Is there a gap in a qubit chain with the moves 001 ↔ 100 and 101 ↔ 110?

Each site of an infinite chain has the states |0⟩, |1⟩, and H = Σhᵢ, where hᵢ acts on 3 consecutive sites as P₁ + P₂ + P₃, with orthogonal projectors on
P₁: 3|001⟩ + |100⟩
P₂: |101⟩ − 3|110⟩
P₃: |011⟩
Bound Δ, the infimum of the positive spectrum over all finite defects and domain walls between zero-energy states.

All bounds are rounded outwards (lower ones down, upper ones up). The percentage width comes from the printed bounds, as does the percentage after “at least”, which is rounded down.

The moves conserve the count N(1). Up to period 3, the repeating patterns on which no term acts are 0 and 1.

Upper bounds. H maps a finite defect in such patterns only to other shapes and positions of it, and any positive level among these is at least Δ (z is the Bloch phase per step, tried at ±1). A search of hundreds of defects for low levels gave these examples:
- …111 0 111… only hops, in steps of 1. On it 10H = 20 − 3z − 3z⁻¹. At z = 1 this is 7/5.
- …000 1 000… only hops, in steps of 2. On it 10H = 10 + 3z + 3z⁻¹. At z = −1 this is 2/5.

On 4 sites, h₁+h₂ splits the strings on which it acts into connected classes:
0001 0100 (and 1 more with this spectrum): [[9,3], [3,1]]/10, eigenvalues 0, 1
0011 1001 1010 1100: [[19,3,0,0], [3,10,0,3], [0,0,1,−3], [0,3,−3,10]]/10, characteristic polynomial 1000x⁴ − 4000x³ + 4920x² − 1840x + 1, eigenvalues 0.000544, 0.715, 1.28, 2.00
0101 0110: [[1,−3], [−3,19]]/10, characteristic polynomial 10x² − 20x + 1, eigenvalues (10 − 3√10)/10, (10 + 3√10)/10
0111: 1
1011 1101 1110: [[11,−3,0], [−3,10,−3], [0,−3,9]]/10, characteristic polynomial (x − 1)(100x² − 200x + 81), eigenvalues (10 − √19)/10, 1, (10 + √19)/10

On 5 sites, h₁+h₂+h₃ has these classes:
00001 00100 10000: [[9,3,0], [3,10,3], [0,3,1]]/10, eigenvalues 0, 7/10, 13/10
00010 01000: [[9,3], [3,1]]/10, eigenvalues 0, 1
00011 01001 01010 01100: [[19,3,0,0], [3,10,0,3], [0,0,1,−3], [0,3,−3,20]]/10, characteristic polynomial (10x² − 20x + 1)(50x² − 150x + 91), eigenvalues (10 − 3√10)/10, (15 − √43)/10, (10 + 3√10)/10, (15 + √43)/10
00101 00110 10001 10010 10100 11000: [[10,−3,3,0,0,0], [−3,28,0,3,0,0], [3,0,10,0,3,0], [0,3,0,10,0,3], [0,0,3,0,2,−3], [0,0,0,3,−3,10]]/10, characteristic polynomial (10x − 7)(10x − 13)(500x⁴ − 2500x³ + 3555x² − 1475x + 1), eigenvalues 0.000679, 7/10, 0.754, 13/10, …
00111 10011 10101 10110 11001 11010 11100: [[19,3,0,0,0,0,0], [3,20,0,0,3,0,0], [0,0,2,−3,−3,0,0], [0,0,−3,20,0,−3,0], [0,3,−3,0,19,0,3], [0,0,0,−3,0,10,−3], [0,0,0,0,3,−3,10]]/10, eigenvalues 0.0972, 0.630, 1.19, 1.57, …
01011 01101 01110: [[11,−3,0], [−3,20,−3], [0,−3,19]]/10, eigenvalues 1, 17/10, 23/10
01111: 1
10111 11011 11101 11110: [[11,−3,0,0], [−3,20,−3,0], [0,−3,10,−3], [0,0,−3,9]]/10, characteristic polynomial (x − 1)(50x³ − 200x² + 236x − 81), eigenvalues 0.612, 1, 1.22, 2.17

A short certificate, checked exactly, is M = 0.03{h₁,h₂} + 0.22{h₂,h₃} + 0.43{h₃,h₄} + 0.32{h₄,h₅} + 0.15{h₁,h₃} + 0.3{h₂,h₄} + 0.55{h₃,h₅} + 0.4{h₁,h₄} + 0.6{h₂,h₅} + {h₁,h₅} + ΣᵢΣ_P aᵢ(P) Pᵢ ≥ 0, where h = ΣP:
projector | a₁, a₂, a₃, a₄, a₅ | 1 − Σa
P₁ | 0.02, 0.1, 0.4, 0.15, 0.15 | 0.18
P₂ | 0.08, 0.2, 0.29, 0.17, 0.08 | 0.18
P₃ | 0.02, 0.15, 0.45, 0.3, −0.1 | 0.18
The anticommutators have total weight 1 at each distance up to 4, as in H², and farther terms commute and have products ≥ 0. So the translates of M add up to at most H² − 0.18H, and Δ ≥ 0.18.

Lower bounds. Let εₘ be the least nonzero level of m consecutive terms with open ends. Terms more than 2 apart commute, so their products are ≥ 0, and ‖h‖ ≤ 1. Squaring the block and adding its translates, as Knabe did, then gives Δ ≥ (mεₘ − 2²)/(m − 2), which no length below makes positive. More flexibly, a semidefinite program makes Σᵢⱼhᵢhⱼ/(m − |i − j|) − γΣhᵢ/m + Y⊗1 − 1⊗Y ≥ 0 on the block, where Y acts on the excited states of m − 1 terms, within each class of strings that they connect. Over all translates Y cancels and only distant products are missing, so H² ≥ γH and Δ ≥ γ.
m | largest matrix | εₘ ≥ | in the class of | unknowns in Y | γ | seconds
3 | 7 | 0.000679 | 00101 | 22 | fails (≈ −0.21) | 0.04
4 | 13 | 0.000688 | 000011 | 80 | 0.196 | 0.1
5 | 24 | 0.000684 | 0000101 | 283 | 0.303 | 0.2
6 | 46 | 0.000684 | 00000011 | 1015 | 0.344 | 0.7
7 | 86 | 0.000683 | 000000101 | 3714 | 0.399999 | 9
8 | 166 | 0.000683 | 0000000011 | – | not run | 0.07
9 | 314 | 0.000683 | 00000000101 | – | not run | 0.3

What mattered at m = 6. Each version of that inequality is limited by a worst block state (uncertified), whose products at distance 0, 1, … add up to about the best γ, in units of its energy. With Y = 0 it has 21, 29, 47, 1, 2, <1% of its energy on successive terms, whereas Y forces equal shares.
version | % of its energy in the leading parts of h | products by distance | γ
Y = 0 | P₂: 47, P₁: 27, P₃: 26 | 1.000, −0.588, −0.632, 0.001, 0.010, ≈0 | none
no products beyond distance 2 | P₂: 50, P₃: 27, P₁: 23 | 1.000, −0.673, −0.504 | none
full | P₂: 66, P₃: 18, P₁: 16 | 1.000, −0.658, −0.442, 0.326, 0.086, 0.033 | 0.344

So 0.399999 ≤ Δ ≤ 2/5, a width of under 0.001% of the upper bound. The level ε₉ ≤ 0.000684, with 18, 64, 17, 1, <1, ≈0, ≈0, ≈0, ≈0% of its energy on successive terms, lies at least 99% below Δ: the ends put it inside the bulk gap.